The 4pσ level of FHe¹⁰⁺ at R = 0.8 bohr

An electron in ℝ³ has H = −½Δ − 9/r_A − 2/r_B in atomic units, with A and B fixed 0.8 apart. In ξ = (r_A+r_B)/0.8 and η = (r_B−r_A)/0.8, 4pσ has axial angular momentum m = 0, 2 nodes in ξ and one node in η. We enclose the 4pσ eigenvalue E.

Bounds are rounded outwards (lower ones down, upper ones up). Gaps and percentages come from the printed numbers, unless stated otherwise.

At R = 0 the level is the 4p state of charge 11, at −121/32. 3sσ and 4pσ never cross, so at large R they end at −9/2 (n = 3 on A) and −81/32 (n = 4 on A), 4pσ with parabolic numbers n₁ = 2, n₂ = 1.

With E = −(25/8)p², 2r_Ar_B(H−E) splits into
X = −∂(ξ²−1)∂ + p²(ξ²−1) − 8.8ξ on ξ > 1 and Y = −∂(1−η²)∂ + p²(1−η²) − 5.6η on |η| < 1.
Let α be X's third eigenvalue, and β Y's second. Both grow with p, and they cancel at the p of 4pσ. So any p and λ with α ≥ λ ≥ −β prove E ≥ −(25/8)p², and the reverse inequalities prove the reverse.

For a lower bound take p = 1.08 and λ = −3.39, and put ν = 8.8/2p = 110/27 and x = 2.16(ξ−1). Expand in Laguerre functions, f = e^(−x/2) Σ cₖLₖ(x). X is the diagonal 4.32(k+1/2) − ν(ν−1) − 8.8, plus D†D with D = x d/dx + x/2 − 83/27. D†D is a sum of squares that link neighbouring k. Dropping the squares that reach k ≥ 4 can only lower X + 3.39. It leaves a diagonal tail ≥ 1.50 and this form, exact in the proof and rounded here:
−15.77c₀² − 11.45c₁² − 7.134c₂² − 2.814c₃² + (3.074c₀ + c₁)² + (2.074c₁ + 2c₂)² + (1.074c₂ + 3c₃)².
Gaussian elimination, here and below on the exact form, gives the pivots −6.32 (c₀), −4.66 (c₁), 1.71 (c₂), 0.128 (c₃). Each negative one counts an eigenvalue under λ, and with 2 negative pivots, α ≥ −3.39.

On series Σ (2l+1)uₗPₗ(η) of Legendre polynomials, Y − 3.39 has the form Σ [(2l+1)(l²+l−8.99)uₗ² + 5.6(l+1)(uₗ−uₗ₊₁)² + 1.1664(l+1)(l+2)(uₗ−uₗ₊₂)²/(2l+3)]. Dropping the squares that reach l ≥ 5 leaves a tail ≥ 21.01 and this symmetric 5×5 band matrix:
l | diagonal | to l+1 | to l+2 | pivot
0 | −2.612 | −5.6 | −0.7776 | −2.61
1 | −2.770 | −11.2 | −1.400 | 9.23
2 | 15.83 | −16.8 | −2.000 | 6.22
3 | 61.67 | −22.4 | – | 7.91
4 | 123.5 | – | – | 21.8
With one negative pivot, β ≥ 3.39 and E ≥ −(25/8)(1.08)² ≥ −3.645.

For an upper bound keep every square, but set the coefficients with k ≥ 4 or l ≥ 5 to zero, which can only raise α and β. At p = 1.075, λ = −3.45 and ν = 176/43, X + 3.45 gives
−15.86c₀² − 11.56c₁² − 7.260c₂² − 2.960c₃² + (3.093c₀ + c₁)² + (2.093c₁ + 2c₂)² + (1.093c₂ + 3c₃)² + (0.09302c₃)²,
with pivots −6.29 (c₀), −4.66 (c₁), 1.70 (c₂), −0.291 (c₃), so α < −3.45. Y − 3.45 gives Σ [(2l+1)(l²+l−9.05)uₗ² + 5.6(l+1)(uₗ−uₗ₊₁)² + 1.155625(l+1)(l+2)(uₗ−uₗ₊₂)²/(2l+3)]:
l | diagonal | to l+1 | to l+2 | pivot
0 | −2.680 | −5.6 | −0.7704 | −2.68
1 | −2.963 | −11.2 | −1.387 | 8.74
2 | 15.50 | −16.8 | −1.981 | 5.20
3 | 63.80 | −22.4 | – | −0.962
4 | 154.1 | – | – | 1050
With 2 negative pivots, β < 3.45 and E < −3.611.

Keeping N Laguerre and L Legendre terms, and tuning p, gives these bounds on E. The spreads are the distances between the two bounds on α, and on β, at the true p.
N | L | α spread | β spread | lower | upper | gap/(−E) | time
0 | 0 | – | – | −8.72 | none | – | 6 ms
4 | 3 | 0.0008 | 2 | −3.98 | −3.53 | 12% | 8 ms
4 | 5 | 0.0008 | 0.02 | −3.6380 | −3.6309 | 0.20% | 7 ms
4 | 7 | 0.0008 | 2×10⁻⁵ | −3.63149 | −3.63125 | 0.0066% | 7 ms
5 | 7 | 3×10⁻⁵ | 2×10⁻⁵ | −3.631470 | −3.631454 | 0.00044% | 7 ms
6 | 9 | 3×10⁻⁶ | 2×10⁻⁹ | −3.63146248 | −3.63146159 | 2.5×10⁻⁵% | 8 ms
8 | 9 | 6×10⁻⁸ | 2×10⁻⁹ | −3.631462234 | −3.631462214 | 5.5×10⁻⁷% | 5 ms
The first row, with no squares, solves 10p + 4.4/p − 19.36/p² = 12.4. With long cuts but one whole group of squares omitted, the bound is −5.99 without 5.6(1−η) (65% too low), −5.31 without D†D (46% too low) and −3.88 without p²(1−η²) (6.8% too low).

Uncertified, the eigenfunctions of X and Y for 4pσ have ⟨ξ⟩ = 2.716, ⟨ξ²⟩ = 11.40, ⟨η⟩ = 0.034 and ⟨η²⟩ = 0.307. So ⟨1/r_A⟩ = (5/2)(2.716 + 0.034)/(11.40 − 0.307) = 0.620, ⟨1/r_B⟩ = (5/2)(2.716 − 0.034)/(11.40 − 0.307) = 0.604. Their unrounded values give ⟨−½Δ⟩ = 3.16 and, by the virial theorem, dE/dR = 0.59.

Going through the united atom's n = 4 shell, cuts that reach a gap of 0.01% before rounding give:
level | ξ, η nodes | p | N | L | E
4sσ | 3, 0 | 1.0 | 6 | 6 | [−3.2839, −3.2836]
4pσ | 2, 1 | 1.1 | 4 | 7 | [−3.6315, −3.6312]
4pπ | 2, 0 | 1.0 | 5 | 5 | [−3.4109, −3.4107]
4dσ | 1, 2 | 1.2 | 4 | 7 | [−4.2080, −4.2077]
4dπ | 1, 1 | 1.1 | 4 | 6 | [−3.7547, −3.7544]
4dδ | 1, 0 | 1.1 | 4 | 5 | [−3.5451, −3.5450]
4fσ | 0, 3 | 1.1 | 4 | 8 | [−3.9508, −3.9506]
4fπ | 0, 2 | 1.1 | 4 | 7 | [−3.8774, −3.8773]
4fδ | 0, 1 | 1.1 | 3 | 6 | [−3.7588, −3.7587]
4fφ | 0, 0 | 1.1 | 3 | 4 | [−3.6433, −3.6429]
This proves 4dσ < 4fσ < 4fπ < 4fδ < 4dπ < 4fφ < 4pσ < 4dδ < 4pπ < 4sσ.